Exactly solvable pieces for the mixed-spin (2, 1/2) Heisenberg model on a bond-depleted body-centred cubic lattice, J = (1, 1, 1, 1)

Spins 2 (A sites) and 1/2 (B sites) sit on an infinite body-centred cubic lattice with 1/6 of its bonds removed. Its 3D cell has three sites (A, B1, B2), and B1(1,1,0) is B1 shifted by (1,1,0) cells. Each cell's ten bonds form four symmetry classes:
class 1, J₁ = 1: A–B1, A–B1(1,1,0), A–B2, A–B2(1,1,0) (making one-dimensional strands)
class 2, J₂ = 1: B1–B2(0,0,−1), B1–B2(−1,−1,−1) (making chains)
class 3, J₃ = 1: A–A(1,0,0), A–A(0,1,0) (making sheets)
class 4, J₄ = 1: B1–B1(0,1,0), B2–B2(1,0,0) (making chains)
H = Σ J Sᵢ·Sⱼ counts each bond once, with ħ = 1. Bound the ground-state energy per site, e.

Decimal bounds are rounded outwards (lower ones down, upper ones up). Gaps and percentages come from the printed numbers.

Let cₖ be the mean of ⟨S·S⟩ over class k. The classes have 4/3, 2/3, 2/3 and 2/3 bonds per site, so e = (4/3)c₁ + (2/3)c₂ + (2/3)c₃ + (2/3)c₄. An operator inequality on a small piece, averaged over its symmetry copies, constrains c₁, c₂, c₃ and c₄ in any state. Minimizing e under such constraints gives a lower bound. A piece's sites are numbered as listed, and a sum of spins shares its letter with its quantum number.

Single bonds allow −3/2 ≤ c₁ ≤ 1 for spins 1/2 and 2, −3/4 ≤ c₂, c₄ ≤ 1/4 for spins 1/2 and 1/2 and −6 ≤ c₃ ≤ 4 for spins 2 and 2, so e ≥ −7, with the optimum c = (−3/2, −3/4, −6, −3/4).

Stars.
(a) On the six-arm star {B1, B1(0,1,0), B1(0,−1,0), B2(0,0,−1), B2(−1,−1,−1), A, A(−1,−1,0)}, K = S₂+…+S₇ and T = S₁+K give S₁·K = (1/2)T(T+1) − (1/2)K(K+1) − 3/8, with minimum −7/2 at (K, T) = (6, 11/2) (next −3 at (5, 9/2), then −5/2 at (4, 7/2)). Its bonds 1–6, 1–7 (class 1), 1–4, 1–5 (class 2) and 1–2, 1–3 (class 4) give 2c₁ + 2c₂ + 2c₄ ≥ −7/2, which the last optimum's −6 violates.
(b) On the eight-arm star {A, B1, B2, B1(1,1,0), B2(1,1,0), A(1,0,0), A(−1,0,0), A(0,1,0), A(0,−1,0)}, K = S₂+…+S₉ and T = S₁+K give S₁·K = (1/2)T(T+1) − (1/2)K(K+1) − 3, with minimum −22 at (K, T) = (10, 8) (next −20 at (9, 7), then −18 at (8, 6)). Its bonds 1–2, 1–3, 1–4, 1–5 (class 1) and 1–6, 1–7, 1–8, 1–9 (class 3) give 4c₁ + 4c₃ ≥ −22, which the last optimum's −30 violates.
By (a) and (b), e = (1/3)(2c₁ + 2c₂ + 2c₄) + (1/6)(4c₁ + 4c₃) ≥ −7/6 − 11/3 = −29/6, now at c = (−5/4, −1/4, −17/4, −1/4).

Complete multipartite pieces.
(c) On the square {B1, B1(1,1,0), B2(0,0,−1), A} (opposite corners first), K = S₁+S₂, L = S₃+S₄ and T = K+L give K·L = (1/2)T(T+1) − (1/2)L(L+1) − (1/2)K(K+1), with minimum −7/2 at (K, L, T) = (1, 5/2, 3/2) (next −5/2 at (1, 3/2, 1/2)). Its bonds 1–4, 2–4 (class 1) and 1–3, 2–3 (class 2) give 2c₁ + 2c₂ ≥ −7/2, which the last optimum's −3 satisfies.
They gain nothing, as c = (−5/4, −1/4, −17/4, −1/4) still satisfies all 9 inequalities kept for these pieces. The others aren't listed here.

Trial states give upper bounds.
Put B1 and B2 down and A up, reversing with each step along the first, second or third axis. Then 4 of 4, 2 of 2, 2 of 2 and 2 of 2 bonds are antiparallel, so c = (−1, −1/4, −4, −1/4) and e ≤ −13/3 < −4.3333.
On each antiparallel bond, with i up and j down, now apply exp(−2iθ SˣᵢSʸⱼ), and write s = sin θ, u = cos θ. These gates commute, and a partner of spin S shortens a site's mean spin by u^(2S). Summing 2S over a site's partners gives m = 20 (A) and 12 (B1, B2). With g = uᵐ⁻¹, a gated bond's ⟨S·S⟩ is multiplied by gᵢgⱼ + s(gᵢ + gⱼ):
  c₁ = −u³⁰ − su¹¹ − su¹⁹
  c₂ = −(1/4)u²² − (1/2)su¹¹
  c₃ = −4u³⁸ − 8su¹⁹
  c₄ = −(1/4)u²² − (1/2)su¹¹
At s = 0.06, c ≈ (−1.06414, −0.26969, −4.19892, −0.26969) and e ≤ −4.5777.

Each row keeps the pieces above it, except in the last column. Gaps run from the exact fractions above to the −4.5777 of the gated state, relative to its magnitude.
pieces added | inequalities kept for these pieces (the strongest for each left side) | e ≥ | gap | e ≥ from these and single bonds
single bonds | 8 | −7.0000 | 53% | −7.0000
stars | 22 | −4.8334 | 5.6% | −4.8334
complete multipartite pieces | 9 | −4.8334 | 5.6% | −5.5000
The last column also rests on:
  2c₂ + 2c₄ ≥ −2, from equal weights on the square {B1, B2(−1,0,−1), B1(0,1,0), B2(0,0,−1)} (opposite corners first)
  3c₁ + 2c₃ + c₄ ≥ −55/4, from equal weights on the complete bipartite graph of 2 + 3 sites {B1(1,0,0), A, B1(1,1,0), A(1,0,0), A(0,−1,0)}
  for complete multipartite pieces, e = (1/6)(2c₁ + 2c₂) + (1/6)(2c₂ + 2c₄) + (1/3)(3c₁ + 2c₃ + c₄) ≥ −7/12 − 1/3 − 55/12 = −11/2
Of the inequalities kept in all rows together, 26 aren't printed above, as no bound in the table needs them.

So −4.8334 ≤ e ≤ −4.5777. The gated state leaves slack 0.2930 in (a) and 0.9478 in (b). Multiplied by 1/3 and 1/6, that is 38% and 62% of the gap of 0.2557. With e ≤ −4.5777, single bonds and the lettered inequalities force c₁ ≤ 0.134; −5.634 ≤ c₃ ≤ −3.616.

Varying J₂ alone also uses:
  4c₃ ≥ −18, from equal weights on the four-arm star {A, A(1,0,0), A(−1,0,0), A(0,1,0), A(0,−1,0)}
  2c₁ + 2c₄ ≥ −3, from equal weights on the four-arm star {B1, B1(0,1,0), B1(0,−1,0), A, A(−1,−1,0)}
  2c₁ + 2c₂ ≥ −3, from equal weights on the four-arm star {B1, B2(0,0,−1), B2(−1,−1,−1), A, A(−1,−1,0)}
The bound is then a broken line:
J₂ | optimal c | e ≥
0 to 1 | (−1, −1/4, −9/2, −1/2) | −14/3 − (1/6)J₂
1 to 2 | (−1, −1/2, −9/2, −1/4) | −9/2 − (1/3)J₂